How small can Am³⁺ be?

The americium ion Am³⁺ has 92 electrons and a fixed nucleus, with H = Σᵢ(−½∇ᵢ² − 95/rᵢ) + W (continuum, nonrelativistic, atomic units), where W sums 1/rᵢⱼ over 4186 pairs. What do bounds on energies prove about ⟨Σrᵢ⟩, ⟨Σrᵢ²⟩ and ⟨Σ1/rᵢ²⟩ in an exact ground state, of energy E?

Bounds are rounded outwards (lower ones down, upper ones up), as are the two percentages that pin ⟨Σ1/rᵢ²⟩. The gap and percentages come from the printed numbers.

The Hartree–Fock determinant [Rn] 5f⁶ ⁷F gives E ≤ −27694. So for an observable A and any number t, a lower bound L on H + tA gives, in the ground state, t⟨A⟩ ≥ L − E ≥ L + 27694. Smearing the 92 electrons to Gaussians of width s lowers their repulsion, and their difference from a screening charge (charges q shaped like exp(−r²/a²)) has a positive Coulomb energy. Dropping that square gives Onsager's inequality W ≥ Σᵢu(rᵢ) − D, with u(r) = maxₛ[Σq erf(r/√(a² + s²))/r − 1/(√(2π)s)] and D = ΣΣqq′/√(π(a² + a′²)). That leaves independent electrons, whose lowest levels we add up. At t = 0, (q, a) = (3.7, 0.022), (15.8, 0.083), (38.4, 0.26), (32.6, 0.83) gives D ≤ 10597.33 (the unrounded sum of self-energies near 248, 1200, 2263, 511 and cross terms near 768, 614, 164, 2508, 697, 1624). At a few radii, with one term for each Gaussian and the smeared electron's self-energy last, adding the terms as rounded:

r | best s | u(r) | screened charge 95 − ru
0.01 | 0.011 | 161 + 212 + 166 + 44 − 36 = 547 | 89.5
0.03 | 0.016 | 109 + 202 + 166 + 44 − 25 = 496 | 80.1
0.1 | 0.035 | 37.0 + 139.6 + 157.5 + 44.1 − 11.4 = 366.8 | 58.3
0.3 | 0.083 | 12.3 + 52.7 + 112.6 + 42.3 − 4.8 = 215.1 | 30.5
1 | 0.29 | 3.70 + 15.80 + 38.39 + 29.09 − 1.38 = 85.60 | 9.4
3 | 1.2 | 1.23 + 5.26 + 12.79 + 10.83 − 0.33 = 29.78 | 5.7

Lower bounds on the filled levels of −½∇² − 95/r + u are 1s² −3980.33, 2s² −701.59, 2p⁶ −681.65, 3s² −181.76, 3p⁶ −171.43, 3d¹⁰ −151.60, 4s² −48.35, 4p⁶ −43.44, 4d¹⁰ −34.13, 4f¹⁴ −21.17, 5s² −12.01, 5p⁶ −10.02, 5d¹⁰ −6.45, 6s² −3.04, 6p⁶ −2.47, 5f⁶ −2.25, so E ≥ −17539.90 − 10597.33 ≥ −28138. That gap, 444 or 1.6% of the upper bound's size, gets divided by t, so t can't be small, while a large t distorts the atom.

The virial theorem puts the kinetic energy at T ≤ 28138. Hardy's inequality gives ⟨Σ1/rᵢ²⟩ ≤ 8T ≤ 225104. Filling oscillator shells, 2 × 1.5 + 6 × 2.5 + 12 × 3.5 + 20 × 4.5 + 30 × 5.5 + 22 × 6.5 = 458, gives ⟨Σrᵢ²⟩ ≥ 458²/2T ≥ 3.7. Filling hydrogenic ones gives ⟨Σ1/rᵢ⟩ ≤ 2√((2/2 + 8/8 + 18/18 + 32/32 + 32/50)T) ≤ 723, so ⟨Σrᵢ⟩ ≥ 92²/723 ≥ 11.7. Adding tA to the one-electron potential, and refitting the screening, gives, around the best t:

A | t | L | ⟨A⟩
Σ1/rᵢ² | −0.02 | −29194 | ≤ 75000
Σ1/rᵢ² | −0.05 | −31254 | ≤ 71200
Σ1/rᵢ² | −0.1 | −37993 | ≤ 102990
Σ1/rᵢ² | 0.03 | −26847 | ≥ 28233
Σ1/rᵢ² | 0.07 | −25485 | ≥ 31557
Σ1/rᵢ² | 0.15 | −23474 | ≥ 28133
Σrᵢ | 50 | −26339 | ≥ 27.1
Σrᵢ | 100 | −24794 | ≥ 29.0
Σrᵢ | 200 | −22010 | ≥ 28.4
Σrᵢ² | 50 | −27116 | ≥ 11.5
Σrᵢ² | 100 | −26386 | ≥ 13.0
Σrᵢ² | 200 | −25190 | ≥ 12.5

With the term 100r², (q, a) = (2.4, 0.018), (9.3, 0.057), (26.1, 0.16), (54.1, 0.41) gives D ≤ 13100.94 and, per electron, the lower bounds 1s² −3933.85, 2s² −657.56, 2p⁶ −637.11, 3s² −140.78, 3p⁶ −130.29, 3d¹⁰ −110.04, 4s² −8.16, 4p⁶ −3.22, 4d¹⁰ 6.10, 4f¹⁴ 18.87, 5s² 41.92, 5p⁶ 44.40, 5d¹⁰ 48.85, 5f¹⁴ 54.02, so H + tA ≥ −13284.62 − 13100.94 ≥ −26386. Hence ⟨Σrᵢ²⟩ ≥ (−26386 + 27694)/100 ≥ 13.0. Compared with t = 0, this filling has 8 more in 5f, with 2 fewer in 6s and 6 fewer in 6p.

With the term 100r, (q, a) = (2.5, 0.018), (9.3, 0.058), (27.7, 0.16), (52.5, 0.42) gives D ≤ 13192.72 and, per electron, the lower bounds 1s² −3927.25, 2s² −647.86, 2p⁶ −628.17, 3s² −125.65, 3p⁶ −115.60, 3d¹⁰ −96.38, 4s² 12.89, 4p⁶ 17.68, 4d¹⁰ 26.67, 4f¹⁴ 38.86, 5s² 63.66, 5p⁶ 66.04, 5d¹⁰ 70.34, 5f¹⁴ 75.55, so H + tA ≥ −11600.68 − 13192.72 ≥ −24794. Hence ⟨Σrᵢ⟩ ≥ (−24794 + 27694)/100 ≥ 29.0.

The term −0.05/r² lowers the effective l of s states to √(¼ − 0.1) − ½ = −0.11. Then (q, a) = (3.5, 0.019), (15.2, 0.077), (38.5, 0.25), (33.3, 0.81) gives D ≤ 10824.18 and, per electron, the lower bounds 1s² −5171.05, 2s² −820.12, 2p⁶ −708.35, 3s² −207.75, 3p⁶ −176.45, 3d¹⁰ −152.87, 4s² −55.10, 4p⁶ −44.43, 4d¹⁰ −34.08, 4f¹⁴ −20.72, 5s² −13.74, 5p⁶ −10.16, 5d¹⁰ −6.34, 6s² −3.34, 6p⁶ −2.49, 5f⁶ −2.12, so H + tA ≥ −20429.18 − 10824.18 ≥ −31254. Hence ⟨Σ1/rᵢ²⟩ ≤ (−31254 + 27694)/(−0.05) ≤ 71200.

For comparison, per electron in the determinant's (not canonical) orbitals:

subshell | ⟨1/r²⟩ | ⟨r⟩ | ⟨r²⟩
1s | 17874 | 0.0159 | 0.000338
2s | 2033 | 0.0665 | 0.00517
2p | 680 | 0.0560 | 0.00380
3s | 480 | 0.165 | 0.0310
3p | 161 | 0.156 | 0.0282
3d | 94.4 | 0.135 | 0.0213
4s | 132 | 0.350 | 0.137
4p | 44.2 | 0.349 | 0.138
4d | 25.0 | 0.344 | 0.135
4f | 15.5 | 0.328 | 0.125
5s | 34.7 | 0.716 | 0.572
5p | 11.3 | 0.745 | 0.621
5d | 5.65 | 0.825 | 0.770
5f | 2.28 | 1.11 | 1.47
6s | 6.34 | 1.61 | 2.90
6p | 1.92 | 1.78 | 3.56
sum over all 92 | 47992 | 48.7 | 53.2

So ⟨Σ1/rᵢ²⟩, of which 1s supplies 74%, is pinned between 65% and 149% of the determinant's value. The bound on ⟨Σrᵢ⟩ reaches 60% (from T alone, 24%), and that on ⟨Σrᵢ²⟩, of which 6p supplies 40%, reaches 24% (from T alone, 7.0%). Neither gets an upper bound, since for t < 0 the energy is unbounded below.